Barta bounds for the 1sσ level of He⁺ beside an antiproton at R = 5

An electron in ℝ³ has H = −½Δ − 2/r_A + 1/r_B in atomic units, with A and B fixed 5 apart. With ξ = (r_A+r_B)/5 and η = (r_B−r_A)/5, 1sσ is f(ξ)g(η), where f has no node and g has no node. We enclose its energy E without any integral.

Bounds are rounded outwards (lower ones down, upper ones up). Gaps come from the printed bounds.

For E = −(2/25)p², 2r_Ar_B(H−E) acts on fg as the sum of
X = −(ξ²−1)∂² − 2ξ∂ + p²(ξ²−1) − 5ξ and Y = −(1−η²)∂² + 2η∂ + p²(1−η²) − 15η.
X's lowest eigenvalue α and Y's lowest β grow with p and cancel at 1sσ, so α + β ≥ 0 at some p proves E ≥ −(2/25)p². By Barta's inequality they lie within the ranges of Xf/f and Yg/g for positive trial functions.

From below, take p = 4.748, t = (ξ−1)/(ξ+1) in [0,1), and f = (ξ+1)^(−0.473) e^(−4.748ξ)h(t). Then Xf/f has the term (9.496×0.527 − 5)ξ ≥ 0.004392, and the rest is 4.9646 − 0.2237t − [t(1−t)²h″ + (1 − 21.938t + 1.946t²)h′]/h. Put h = exp(∫v dt) with v = 0.011. That makes the rest
4.9536 + 0.0175t − 0.0212t² − 0.0001t³,
whose turning and end values are 4.9536 at t = 0, 4.9572 at 0.41 and 4.9498 at 1. Adding the ξ term's 0.004392, α ≥ 4.954.
Put g = exp(∫v dη) with v = 5.239 − 0.289η + 0.078η². Then Yg/g = 22.5435 − 15η − 22.5435η² − (1−η²)(27.1581 − 2.8721η + 0.9008η² − 0.0451η³ + 0.0061η⁴) + 2η(5.239 − 0.289η + 0.078η²)
= −4.6146 − 1.6499η + 3.1358η² − 2.6711η³ + 0.8947η⁴ − 0.0451η⁵ + 0.0061η⁶,
which runs from 3.7880 at η = −1 to −4.9440 at 1. So β ≥ −4.944, α + β ≥ 0.01, and E ≥ −(2/25)(4.748)² ≥ −1.8035. Here and below, coefficients are shown rounded, but each step and value uses the exact ones.

From above, take p = 4.73, and f = (ξ+1)^(−0.48) e^(−4.73ξ)h(t). Then Xf/f has the term (9.46×0.52 − 5)ξ ≤ −0.0808, and the rest is 5.0208 − 0.2304t − [t(1−t)²h″ + (1 − 21.88t + 1.96t²)h′]/h. Put h = exp(∫v dt) with v = 0.01. That makes the rest
5.0108 − 0.0117t − 0.0194t² − 0.0001t³,
which runs from 5.0108 at t = 0 to 4.9796 at 1. Adding the ξ term's −0.0808, α ≤ 4.930.
Put g = exp(∫v dη) with v = 6.29 − 2.47η + 1.21η². Then Yg/g = 22.3729 − 15η − 22.3729η² − (1−η²)(37.0941 − 28.6526η + 21.3227η² − 5.9774η³ + 1.4641η⁴) + 2η(6.29 − 2.47η + 1.21η²)
= −14.7212 + 26.2326η − 11.5415η² − 20.2552η³ + 19.8586η⁴ − 5.9774η⁵ + 1.4641η⁶,
whose turning and end values are −4.9400 at η = −1, −27.1715 at −0.58, −4.9315 at 0.82, −4.9568 at 0.95 and −4.9400 at 1. So β ≤ −4.931, α + β ≤ −0.001, and E ≤ −(2/25)(4.73)² ≤ −1.789.

At p = 4.748, α's floor 4.954 becomes 4.74 without the coefficient 0.011. At p = 4.748, β's floor −4.944 becomes −15.43 without the coefficient 5.239, −6.14 without the coefficient −0.289 and −5.10 without the coefficient 0.078.

Tuning p and the polynomials in the two exponents, of the listed degrees in t and η, gives these bounds on E. It starts from a fit to the finite-difference results below. The slack is how far the floors lie under α and β at the true p.
degrees | lower | upper | gap/(−E) | slack under α, β | time
0, 0 | −7.86 | none | – | 0.2, 10 | 3 ms
0, 1 | −1.85 | −0.49 | 76% | 0.2, 0.03 | 30 ms
1, 2 | −1.801 | −1.718 | 4.6% | 0.0009, 0.003 | 50 ms
1, 3 | −1.8006 | −1.7926 | 0.44% | 0.0009, 0.0003 | 70 ms
2, 4 | −1.80025 | −1.79947 | 0.043% | 5×10⁻⁶, 5×10⁻⁵ | 80 ms
3, 6 | −1.800233 | −1.800192 | 0.0023% | <10⁻⁶, 3×10⁻⁵ | 0.2 s
4, 8 | −1.8002313 | −1.8002287 | 0.00014% | <10⁻⁶, 1×10⁻⁵ | 0.2 s

Finite differences, uncertified, give E ≈ −1.80023 and α = −β ≈ 4.950. At degree 3, the best Yg/g touches its floor at 0.68 (weight 0.17) and 0.94 (weight 0.83), the weights being the Lagrange multipliers of the search for the highest floor. As a distribution these have ⟨η⟩ = 0.90 and ⟨η²⟩ = 0.81, against the true 0.90 and 0.82.